Frustrating spins 1/2 on a sawtooth ring of 4 triangles

All 8 sites have spin s = 1/2. H = Σ J Sᵢ·Sⱼ over 12 bonds:
J = 3 on 1–7, 5–7
J = 2 on 1–2, 2–3, 3–4, 4–5, 6–7, 7–8
J = x on 1–3, 1–8, 3–5, 5–6
As x rises from 0, bound the first point x* at which the ground state's total spin changes.

Bounds are rounded outwards (lower ones down, upper ones up), and the intercepts and slopes of the states' lines are rounded up. Percentages come from the printed bounds.

Write H = A + xB. For x ≤ 0, Lieb–Mattis applies to the sublattices {1,3,5,6,8} and {2,4,7}, of spins 5×1/2 = 5/2 and 3×1/2 = 3/2, so S = 1. Let E be the lowest energy with S = 1, and F that of the other 4 sectors. Certified diagonalization (<0.1 s) gives, at x = 0:
S | multiplets | energy ≥ | slope ⟨B⟩ ≤
0 | 14 | −6.553 | 0.402
1 | 28 | −7.271 | 0.810
2 | 20 | −5.558 | 0.721
3 | 7 | −2.045 | 0.879
4 | 1 | 4.499 | 1.001

Split B into solvable pieces, with S(…) summing spins:
  S₁·S(3,8) ≥ −(1/2)×(1 + 1) = −1; likewise S₅·S(3,6)
So B ≥ −2×1 = −2. By Weyl, F ≥ −6.553 − 2x while E's state at x = 0 gives E ≤ −7.27 + 0.81x, so x* ≥ 0.717/2.81 ≥ 0.255.

E and F are concave, so they lie above their chords and below their states' lines ⟨A⟩ + x⟨B⟩. The spin holds while one of E's lines is under F's chords, and has changed once one of F's lines is under E's chords. A coarse scan first finds the spin changed at x = 2, so start there.
x = 2: E ≥ −6.326 with line −5.192 − 0.566x, and F ≥ −6.444 (S = 0) with line −5.703 − 0.37x.
  −7.27 + 0.81x minus F's chord is −0.717 at 0 and 0.794 at 2, so x* ≥ 2×0.717/1.511 ≥ 0.94.
  −5.703 − 0.37x minus E's chord is 1.568 at 0 and −0.117 at 2, so x* ≤ 2×1.568/1.685 ≤ 1.87.
x = 1.5: E ≥ −6.275 with line −6.735 + 0.307x, and F ≥ −6.32 (S = 0) with line −6.116 − 0.135x.
  −6.735 + 0.307x minus F's chord is −0.182 at 0 and 0.0455 at 1.5, so x* ≥ 1.5×0.182/0.2275 ≥ 1.20.
  −6.116 − 0.135x minus E's chord is 1.155 at 0 and −0.0435 at 1.5, so x* ≤ 1.5×1.155/1.1985 ≤ 1.45.
x = 1.3: E ≥ −6.357 with line −6.994 + 0.491x, and F ≥ −6.301 (S = 0) with line −6.235 − 0.05x.
  [0, 1.3] is safe: at worst, at 1.3, −6.355 < −6.301.
  −6.994 + 0.491x minus F's chord is −0.0547 at 1.3 and 0.0625 at 1.5, so x* ≥ 1.3 + 0.2×0.0547/0.1172 ≥ 1.393.
  −6.116 − 0.135x minus E's chord is 0.0655 at 1.3 and −0.0435 at 1.5, so x* ≤ 1.3 + 0.2×0.0655/0.109 ≤ 1.421.
x = 1.43: E ≥ −6.299 with line −6.8463 + 0.3829x, and F ≥ −6.3109 (S = 0) with line −6.1607 − 0.1049x.
  −6.8463 + 0.3829x minus F's chord is −0.04753 at 1.3 and 0.012147 at 1.43, so x* ≥ 1.3 + 0.13×0.04753/0.059677 ≥ 1.4035.
  −6.1607 − 0.1049x minus E's chord is 0.05993 at 1.3 and −0.011707 at 1.43, so x* ≤ 1.3 + 0.13×0.05993/0.071637 ≤ 1.4088.
x = 1.405: E ≥ −6.3089 with line −6.8801 + 0.4067x, and F ≥ −6.3084 (S = 0) with line −6.1758 − 0.0942x.
  [1.3, 1.405] is safe: at worst, at 1.405, −6.3086 < −6.3084.
  −6.8801 + 0.4067x minus F's chord is −0.0002865 at 1.405 and 0.012381 at 1.43, so x* ≥ 1.405 + 0.025×0.0002865/0.0126675 ≥ 1.4055.
  −6.1758 − 0.0942x minus E's chord is 0.000749 at 1.405 and −0.011506 at 1.43, so x* ≤ 1.405 + 0.025×0.000749/0.012255 ≤ 1.4066.

So 1.4055 ≤ x* ≤ 1.4066. The width is 0.078% of the lower end, and Weyl's bound reached 18% of that end. To first order in x, S = 0 would cross at (−6.553 + 7.271)/(0.81 − 0.402) ≈ 1.76. Classical spins start to cant near 1.00. Further diagonalization finds a ground state with S = 0 at x = 1.41 and 2; S = 1 at x = 3, 4, 6, 10 and 20.